Local energies for a lattice exciton on a square pyramid

The bonds ⟨ij⟩ are 1–2, 1–4, 1–5, 2–3, 2–5, 3–4, 3–5, 4–5. An electron hops with amplitude −t and a hole with −t′. They have energy U on the same site and V on bonded sites. Enclose the lowest eigenvalue E₀ for
  (a) t = 1; t′ = 2; U = −4; V = −1
  (b) t = 1; t′ = 3; U = −4; V = −2
  (c) t = 1; t′ = 4; U = −6; V = −2

Bounds are rounded outwards (lower ones down, upper ones up). Percentages come from the rounded numbers as printed.

(a) Let ψ depend on the particles' sites, in the order named. No off-diagonal element is positive, so by Perron–Frobenius some ground state is nonnegative and has every symmetry. Up to the site permutations (1 2 3 4) and (1 3), the amplitudes (with their weights) are ψ₁ on [1,1] (4), ψ₂ on [1,2] (8), ψ₃ on [1,3] (4), ψ₄ on [1,5] (4), ψ₅ on [5,1] (4), ψ₆ on [5,5] (1). The weight w counts the configurations that share an amplitude. H is symmetric for the squared norm Σ wψ², and ⟨H⟩ = Σ wψ(Hψ)/Σ wψ². On the amplitudes, H acts as
  (Hψ)₁ = −4ψ₁ − 6ψ₂ − 2ψ₄ − ψ₅
  (Hψ)₂ = −3ψ₁ − ψ₂ − 3ψ₃ − 2ψ₄ − ψ₅
  (Hψ)₃ = −6ψ₂ − 2ψ₄ − ψ₅
  (Hψ)₄ = −2ψ₁ − 4ψ₂ − 2ψ₃ − 3ψ₄ − ψ₆
  (Hψ)₅ = −ψ₁ − 2ψ₂ − ψ₃ − 5ψ₅ − 2ψ₆
  (Hψ)₆ = −4ψ₄ − 8ψ₅ − 4ψ₆
The row sums are −13, −10, −9, −12, −11, −16, so E₀ ≥ −16 (Gershgorin).

For any positive ψ, the lowest level is a weighted average of the entry-by-entry ratios Hψ/ψ, as the overlap of ψ with that nonnegative ground state shows. So the least ratio is a lower bound (Barta), while ⟨H⟩ is an upper bound. ψ = (4, 3, 3, 4, 4, 6) gives Hψ = (−46, −36, −30, −44, −45, −72), with ratios −11.5, −12, −10, −11, −11.25, −12. The least gives E₀ ≥ −12, and ⟨H⟩ = (−736 − 864 − 360 − 704 − 720 − 432)/(64 + 72 + 36 + 64 + 64 + 36) = −159/14 ≤ −11.3571.

ψ = (11, 8, 7, 10, 10, 16) gives Hψ = (−122, −92, −78, −114, −116, −184), with ratios of about −11.09, −11.5, −11.14, −11.4, −11.6, −11.5. The least gives E₀ ≥ −58/5 = −11.6, and ⟨H⟩ = (−5368 − 5888 − 2184 − 4560 − 4640 − 2944)/(484 + 512 + 196 + 400 + 400 + 256) = −3198/281 ≤ −11.3807.

ψ = (48, 36, 31, 45, 47, 75) gives Hψ = (−545, −410, −353, −512, −536, −856), with ratios of about −11.35, −11.39, −11.39, −11.38, −11.40, −11.41. The least gives E₀ ≥ −856/75 ≥ −11.4134, and ⟨H⟩ = (−104640 − 118080 − 43772 − 92160 − 100768 − 64200)/(9216 + 10368 + 3844 + 8100 + 8836 + 5625) ≤ −11.3857.

Hence −11.4134 ≤ E₀ ≤ −11.3857, a gap of 0.38% of the trial energy's depth below the best unsymmetrized configuration (at −4). Numerically (uncertified) E₀ ≈ −11.3858, so the lower bound has over 99% of the slack.

(b) Now
  (Hψ)₁ = −4ψ₁ − 8ψ₂ − 3ψ₄ − ψ₅
  (Hψ)₂ = −4ψ₁ − 2ψ₂ − 4ψ₃ − 3ψ₄ − ψ₅
  (Hψ)₃ = −8ψ₂ − 3ψ₄ − ψ₅
  (Hψ)₄ = −3ψ₁ − 6ψ₂ − 3ψ₃ − 4ψ₄ − ψ₆
  (Hψ)₅ = −ψ₁ − 2ψ₂ − ψ₃ − 8ψ₅ − 3ψ₆
  (Hψ)₆ = −4ψ₄ − 12ψ₅ − 4ψ₆
The row sums are −16, −14, −12, −17, −15, −20, so E₀ ≥ −20.

ψ = (4, 3, 3, 4, 4, 6) gives Hψ = (−56, −50, −40, −61, −63, −88), with ratios of about −14, −16.67, −13.33, −15.25, −15.75, −14.67. The least gives E₀ ≥ −50/3 ≥ −16.6667, and ⟨H⟩ = (−896 − 1200 − 480 − 976 − 1008 − 528)/(64 + 72 + 36 + 64 + 64 + 36) = −106/7 ≤ −15.1428.

ψ = (8, 7, 6, 9, 9, 13) gives Hψ = (−124, −106, −92, −133, −139, −196), with ratios of about −15.5, −15.14, −15.33, −14.78, −15.44, −15.08. The least gives E₀ ≥ −31/2 = −15.5, and ⟨H⟩ = (−3968 − 5936 − 2208 − 4788 − 5004 − 2548)/(256 + 392 + 144 + 324 + 324 + 169) ≤ −15.1970.

ψ = (42, 36, 31, 45, 49, 69) gives Hψ = (−640, −548, −472, −684, −744, −1044), with ratios of about −15.24, −15.22, −15.23, −15.2, −15.18, −15.13. The least gives E₀ ≥ −320/21 ≥ −15.2381, and ⟨H⟩ = (−107520 − 157824 − 58528 − 123120 − 145824 − 72036)/(7056 + 10368 + 3844 + 8100 + 9604 + 4761) ≤ −15.2025.

Hence −15.2381 ≤ E₀ ≤ −15.2025, a gap of 0.32% of the trial energy's depth below the best unsymmetrized configuration (at −4). Numerically E₀ ≈ −15.2027, so the lower bound has over 99% of the slack.

(c) Now
  (Hψ)₁ = −6ψ₁ − 10ψ₂ − 4ψ₄ − ψ₅
  (Hψ)₂ = −5ψ₁ − 2ψ₂ − 5ψ₃ − 4ψ₄ − ψ₅
  (Hψ)₃ = −10ψ₂ − 4ψ₄ − ψ₅
  (Hψ)₄ = −4ψ₁ − 8ψ₂ − 4ψ₃ − 4ψ₄ − ψ₆
  (Hψ)₅ = −ψ₁ − 2ψ₂ − ψ₃ − 10ψ₅ − 4ψ₆
  (Hψ)₆ = −4ψ₄ − 16ψ₅ − 6ψ₆
The row sums are −21, −17, −15, −21, −18, −26, so E₀ ≥ −26.

ψ = (5, 4, 4, 5, 4, 6) gives Hψ = (−94, −77, −64, −94, −81, −120), with ratios −18.8, −19.25, −16, −18.8, −20.25, −20. The least gives E₀ ≥ −81/4 = −20.25, and ⟨H⟩ = (−1880 − 2464 − 1024 − 1880 − 1296 − 720)/(100 + 128 + 64 + 100 + 64 + 36) = −772/41 ≤ −18.8292.

ψ = (10, 8, 7, 10, 11, 17) gives Hψ = (−191, −152, −131, −189, −211, −318), with ratios of about −19.1, −19, −18.71, −18.9, −19.18, −18.71. The least gives E₀ ≥ −211/11 ≥ −19.1819, and ⟨H⟩ = (−7640 − 9728 − 3668 − 7560 − 9284 − 5406)/(400 + 512 + 196 + 400 + 484 + 289) ≤ −18.9767.

ψ = (54, 43, 37, 53, 59, 89) gives Hψ = (−1025, −812, −701, −1009, −1123, −1690), with ratios of about −18.98, −18.88, −18.95, −19.04, −19.03, −18.99. The least gives E₀ ≥ −1009/53 ≥ −19.0378, and ⟨H⟩ = (−221400 − 279328 − 103748 − 213908 − 265028 − 150410)/(11664 + 14792 + 5476 + 11236 + 13924 + 7921) ≤ −18.9780.

Hence −19.0378 ≤ E₀ ≤ −18.9780, a gap of 0.46% of the trial energy's depth below the best unsymmetrized configuration (at −6). Numerically E₀ ≈ −18.9784, so the lower bound has over 99% of the slack.